Proving the ground-state spin of a wheel with 6 spokes as a site energy varies

The seven sites have one orbital each, and the 12 bonds are 1–2–…–7, 1–6, 1–7, 2–7, 3–7, 4–7 and 5–7. The Hamiltonian is H = −t Σ hᵢⱼ + Σ εᵢnᵢ + U Σ nᵢ↑nᵢ↓, where hᵢⱼ = Σσ (c†ᵢσ cⱼσ + h.c.) hops along a bond. Here t = −1 and U = 4, so energies are in units of |t|. The site energy εᵢ is −3 on site 7, and 0 elsewhere.

Let H(λ) be this Hamiltonian with the energy of site 7 raised by λ. E(S) is the finite model's lowest energy with six electrons and total spin S. Which spin is lowest at each point of 1 ≤ λ ≤ 4?

Lower bounds are rounded down, intervals where the spin is proved are rounded inwards, and those that contain a crossing outwards. Percentages come from the printed intervals.

Values on a grid prove nothing in between, but each E is a minimum of functions linear in λ, and so is concave. It therefore lies above the chord through any two lower bounds, between their points, and below the straight line ⟨H(λ)⟩ of any one trial state, whose slope is that state's occupation of the shifted sites. The lower bounds below come from verified Cholesky factorizations (the numbers of multiplets are 490 for S = 0 and 588 for S = 1; 1.1 s in all), and the lines from the lowest state at each point, rounded upwards.

λ | E(0) ≥ | line above E(0) | E(1) ≥ | line above E(1) | other spins ≥
1 | −8.1225 | −9.3775 + 1.2551λ | −8.2618 | −9.6289 + 1.3672λ | −6.7613
2 | −6.9519 | −9.1304 + 1.0894λ | −6.9591 | −9.4332 + 1.2371λ | −5.5481
2.05 | −6.8976 | −9.1149 + 1.0817λ | −6.8975 | −9.4197 + 1.2304λ | −5.4924
2.5 | −6.4258 | −8.9659 + 1.0161λ | −6.3574 | −9.2818 + 1.1698λ | −5.0474
4 | −5.0459 | −8.3602 + 0.8286λ | −4.8707 | −7.6802 + 0.7025λ | −3.9828

The lines above E(0) from λ = 2.5 and 4 meet at λ ≈ 3.2304, at a height of −5.6835. The nearest rival chord, under E(1), is at −5.6335 there and clears both ends too, so S = 0 on that whole interval. Between λ = 2.5 and 2.05, the chord under E(1) minus the line −8.9659 + 1.0161λ above E(0) goes from 0.06825 to −0.014605, which gives S = 0 from 2.5 down to 2.130. The points were chosen one at a time, each near the middle of a long stretch that was still open. Using every interval's chords and the lines from its two ends, they decide this much:

point added | proved | share of the range left open
1 and 4 | S = 1 on (1, 1.4); S = 0 on (3.42, 4) | 67%
2 | S = 1 on (1, 2.02); S = 0 on (3.19, 4) | 39%
2.5 | S = 1 on (1, 2.038); S = 0 on (2.066, 4) | 0.93%
2.05 | S = 1 on (1, 2.0484); S = 0 on (2.0508, 4) | 0.080%

The triplet and the singlet cross somewhere in 2.0484 ≤ λ ≤ 2.0508. At λ = 2.05 their lines' slopes are 1.2304 and 1.0817, so raising λ favours the singlet.